Four estimates tested against bounds for hard-core bosons on a square with a triangular roof

The bonds ⟨ij⟩ are 1–2, 1–4, 1–5, 2–3, 2–5, 3–4. N bosons, at most one to a site, have H = Σ [V nᵢnⱼ − t(bᵢ†bⱼ + bⱼ†bᵢ)]. On which side of the lowest eigenvalue E₀ do the usual estimates from three moments of a state φ fall?
  (a) N = 3; t = 1; V = 2; φ is spread over all configurations
  (b) N = 3; t = 2; V = 3; φ is built from a configuration of lowest energy
  (c) N = 3; t = 3; V = −4; φ is spread over all configurations

Bounds are rounded outwards (lower ones down, upper ones up), while estimates and Ritz values are rounded to the nearest. Percentages come from the rounded numbers as printed.

(a) No off-diagonal element is positive, so by Perron–Frobenius some ground state is nonnegative and has every symmetry. Up to the site permutation (1 2)(3 4), the amplitudes (with their weights) are ψ₁ on 11100 (2), ψ₂ on 11001 (1), ψ₃ on 10110 (2), ψ₄ on 10101 (2), ψ₅ on 10011 (2), ψ₆ on 00111 (1). The weight w counts the configurations that share an amplitude. H is symmetric for the squared norm Σ wψ², and ⟨H⟩ = Σ wψ(Hψ)/Σ wψ². On the amplitudes, H acts as
  (Hψ)₁ = 3ψ₁ − ψ₃ − ψ₄ − ψ₅
  (Hψ)₂ = 6ψ₂ − 2ψ₄
  (Hψ)₃ = −ψ₁ + 3ψ₃ − ψ₆
  (Hψ)₄ = −ψ₁ − ψ₂ + 2ψ₄ − 2ψ₅ − ψ₆
  (Hψ)₅ = −ψ₁ − 2ψ₄ + 4ψ₅
  (Hψ)₆ = −2ψ₃ − 2ψ₄ + 2ψ₆

φ = (1, 1, 1, 1, 1, 1) has Hφ = (0, 4, 1, −3, 1, −2) and H²φ = (1, 30, 5, −10, 10, 0). Its means of H, H² and H³ are 0/10, 42/10, 210/10, so its energy is η = 0, with variance σ² = 21/5 and third central moment κ = 21. In the span of φ and Hφ, the Ritz values are η + y ± √(y² + σ²) with y = κ/(2σ²), here 5/2 ± √(25/4 + 21/5) ≈ −0.733, 5.733, and φ's squared overlap with the lower state is p = [1 + y/√(y² + σ²)]/2 ≈ 0.887.

For any positive ψ, the lowest level is a weighted average of the entry-by-entry ratios Hψ/ψ, as the overlap of ψ with that nonnegative ground state shows. So the least ratio is a lower bound (Barta), while ⟨H⟩ is an upper bound. ψ = (27, 16, 21, 54, 28, 53) gives Hψ = (−22, −12, −17, −44, −23, −44), with ratios of about −0.81, −0.75, −0.81, −0.81, −0.82, −0.83. The least gives E₀ ≥ −44/53 ≥ −0.8302, and ⟨H⟩ = (−1188 − 192 − 714 − 4752 − 1288 − 2332)/(1458 + 256 + 882 + 5832 + 1568 + 2809) ≤ −0.8173.

Hence −0.8302 ≤ E₀ ≤ −0.8173, a gap of 0.46% of the trial energy's depth below the best unsymmetrized configuration (at 2). Numerically (uncertified) E₀ ≈ −0.8174, so the lower bound has over 99% of the slack.

Set against that enclosure, the estimates from φ (with the Ritz values and p unrounded) are
  Weinstein, η − σ: −2.049, below E₀
  Temple, η − σ²/(β − η) with the upper Ritz value for β: −0.733, above E₀
  Davidson, which multiplies the lower Ritz value's gain on η by 2 − p: −0.816, above E₀
  connected moments, η − σ⁴/κ: −0.840, below E₀
Temple's formula has returned the lower Ritz value, an upper bound: it needs a β that is at most the second level.

(b) Now
  (Hψ)₁ = 4ψ₁ − 2ψ₃ − 2ψ₄ − 2ψ₅
  (Hψ)₂ = 9ψ₂ − 4ψ₄
  (Hψ)₃ = −2ψ₁ + 4ψ₃ − 2ψ₆
  (Hψ)₄ = −2ψ₁ − 2ψ₂ + 3ψ₄ − 4ψ₅ − 2ψ₆
  (Hψ)₅ = −2ψ₁ − 4ψ₄ + 6ψ₅
  (Hψ)₆ = −4ψ₃ − 4ψ₄ + 3ψ₆

φ = (0, 0, 0, 1, 0, 0) has Hφ = (−2, −4, 0, 3, −4, −4) and H²φ = (−6, −48, 12, 45, −32, −24). Its means of H, H² and H³ are 6/2, 90/2, 838/2, so η = 3, with σ² = 36 and κ = 68. The Ritz values are 71/18 ± √(289/324 + 36) ≈ −2.129, 10.018, and p ≈ 0.578.

ψ = (31, 18, 24, 54, 31, 52) gives Hψ = (−94, −54, −70, −164, −92, −156), with ratios of about −3.03, −3, −2.92, −3.04, −2.97, −3. The least gives E₀ ≥ −82/27 ≥ −3.0371, and ⟨H⟩ = (−5828 − 972 − 3360 − 17712 − 5704 − 8112)/(1922 + 324 + 1152 + 5832 + 1922 + 2704) = −5211/1732 ≤ −3.0086.

Hence −3.0371 ≤ E₀ ≤ −3.0086, a gap of 0.47% of the trial energy's depth below the best unsymmetrized configuration (at 3). Numerically E₀ ≈ −3.0088, so the lower bound has over 99% of the slack.

Set against that enclosure, the estimates from φ (with the Ritz values and p unrounded) are
  Weinstein: −3.000, above E₀
  Temple: −2.129, above E₀
  Davidson: −4.295, below E₀
  connected moments: −16.059, below E₀
Weinstein's interval η ± σ always holds some level, but here not the lowest.

(c) Now
  (Hψ)₁ = −11ψ₁ − 3ψ₃ − 3ψ₄ − 3ψ₅
  (Hψ)₂ = −12ψ₂ − 6ψ₄
  (Hψ)₃ = −3ψ₁ − 11ψ₃ − 3ψ₆
  (Hψ)₄ = −3ψ₁ − 3ψ₂ − 4ψ₄ − 6ψ₅ − 3ψ₆
  (Hψ)₅ = −3ψ₁ − 6ψ₄ − 8ψ₅
  (Hψ)₆ = −6ψ₃ − 6ψ₄ − 4ψ₆

φ = (1, 1, 1, 1, 1, 1) has Hφ = (−20, −18, −17, −19, −17, −16) and H²φ = (379, 330, 295, 340, 310, 280). Its means of H, H² and H³ are −180/10, 3258/10, −59070/10, so η = −18, with σ² = 9/5 and κ = 111/5. The Ritz values are −71/6 ± √(1369/36 + 9/5) ≈ −18.144, −5.522, and p ≈ 0.989.

ψ = (43, 37, 30, 38, 35, 29) gives Hψ = (−782, −672, −546, −689, −637, −524), with ratios of about −18.19, −18.16, −18.2, −18.13, −18.2, −18.07. The least gives E₀ ≥ −91/5 = −18.2, and ⟨H⟩ = (−67252 − 24864 − 32760 − 52364 − 44590 − 15196)/(3698 + 1369 + 1800 + 2888 + 2450 + 841) ≤ −18.1684.

Hence −18.2 ≤ E₀ ≤ −18.1684, a gap of 0.51% of the trial energy's depth below the best unsymmetrized configuration (at −12). Numerically E₀ ≈ −18.1686, so the lower bound has over 99% of the slack.

Set against that enclosure, the estimates from φ (with the Ritz values and p unrounded) are
  Weinstein: −19.342, below E₀
  Temple: −18.144, above E₀
  Davidson: −18.146, above E₀
  connected moments: −18.146, above E₀